Dicke model of 4 qubits with a diamagnetic term and a direct dipole coupling

N = 4 qubits with Pauli matrices X, Y, Z couple to an untruncated mode through q = a + a† and y = ΣXᵢ/√N. In units of a's quantum,
H = a†a + 0.5ΣZᵢ + 0.25q² + 0.4qy + 0.1y².
Enclose the ground energy E over all spin sectors, and ⟨q²⟩.

Bounds are rounded outwards (lower ones down, upper ones up), and product states' energies are rounded up. Gaps come from the printed numbers.

With |A|² = A†A, a†a = |a − a†|²/4 + q²/4 − 1/2, so the commuting coordinates x = (q, y) have the potential xᵀKx/4, with K = [2, 0.8; 0.8, 0.4]. The qubits' splitting is Δ = 1. If their total spin were an oscillator (Holstein–Primakoff), the squared frequencies would be the eigenvalues of diag(1, 1)(K + diag(0, 1)), so z² − 3.4z + 2.16 = 0 and z ≈ 0.846, 2.55. The unrounded roots estimate E as (Σ√z − 2)/2 − 2 ≈ −1.74109. A product state with ⟨X⟩ = 0, and each mode in its best Gaussian state, gives E ≤ −1.69289. Ritz's method on 405 permutation-symmetric states about it gives E ≤ −1.74093, a gain of C ≈ 0.0480.

From below, subtract |A|²/4 for one operator A on each mode and each qubit, as if the ground state were a Gaussian in x.
For a: A = (a − a†) + 1.377q + 0.323y. Its commutator leaves (1.377 − 1)/2 = 0.1885.
For a qubit: A = −icY + 0.97(X − y/√4) + (0.318q + 1.111y)/√4. Its own X has the weight 0.97 + (1.111 − 0.97)/4 = 1.00525, so c = 1/1.00525 ≈ 0.99478 makes the commutator supply 0.5Z. In the sum over the group, Σ(X − y/√N)² = N − y² and its cross terms cancel, so the group costs 4(c² + 0.97²)/4 ≤ 1.93049.
Let W's rows be the linear forms in x that end each A. What is left of K is
K + diag(0, 0.97²) − WᵀW = [0.002747, 0.001931; 0.001931, 0.00225].
That is positive semidefinite, with the nonzero pivots 0.0027, 8.9e-4, so E ≥ 0.1885 − 1.93049 = −1.74199.

With more digits, and with parts of W left out:
restriction | lower bound | gap/C | time
no x in the mode's A (adiabatic) | −2.407 | 14 | 10 ms
W diagonal | −2.059 | 6.6 | 20 ms
no q in the qubits' A | −1.774 | 0.69 | 10 ms
no y in the mode's A | −1.791 | 1.0 | 20 ms
no restriction | −1.74113 | 0.0042 | 10 ms
The oscillator estimate lies inside the enclosure.

Re-optimized squares give H + 0.01q² ≥ −1.7334 and H − 0.01q² ≥ −1.74896. Subtracting E ≤ −1.74093 and dividing shows 0.753 ≤ ⟨q²⟩ ≤ 0.803 in the ground state, where a's vacuum has 1.

With one thing changed, and C taken afresh in each row:
change | product state's energy (⟨X⟩ = 0) | oscillator estimate | E | gap/C
mode–qubit couplings × 0.25 | −1.692893 | −1.703596 | [−1.702135, −1.702115] | 0.0022
× 0.5 | −1.692893 | −1.710658 | [−1.709515, −1.709477] | 0.0023
× 0.75 | −1.692893 | −1.722884 | [−1.722256, −1.722174] | 0.0028
× 1.5 | −1.6928 | −1.8029 | [−1.8037, −1.8024] | 0.012
× 2 | −1.692 | −1.954 | [−1.930, −1.918] | 0.053
each N × 4 | −7.692893 | −7.741093 | [−7.741103, −7.741055] | 0.0010
each N × 20 | −39.6928932 | −39.7410930 | [−39.7410953, −39.7410854] | 2.1e-4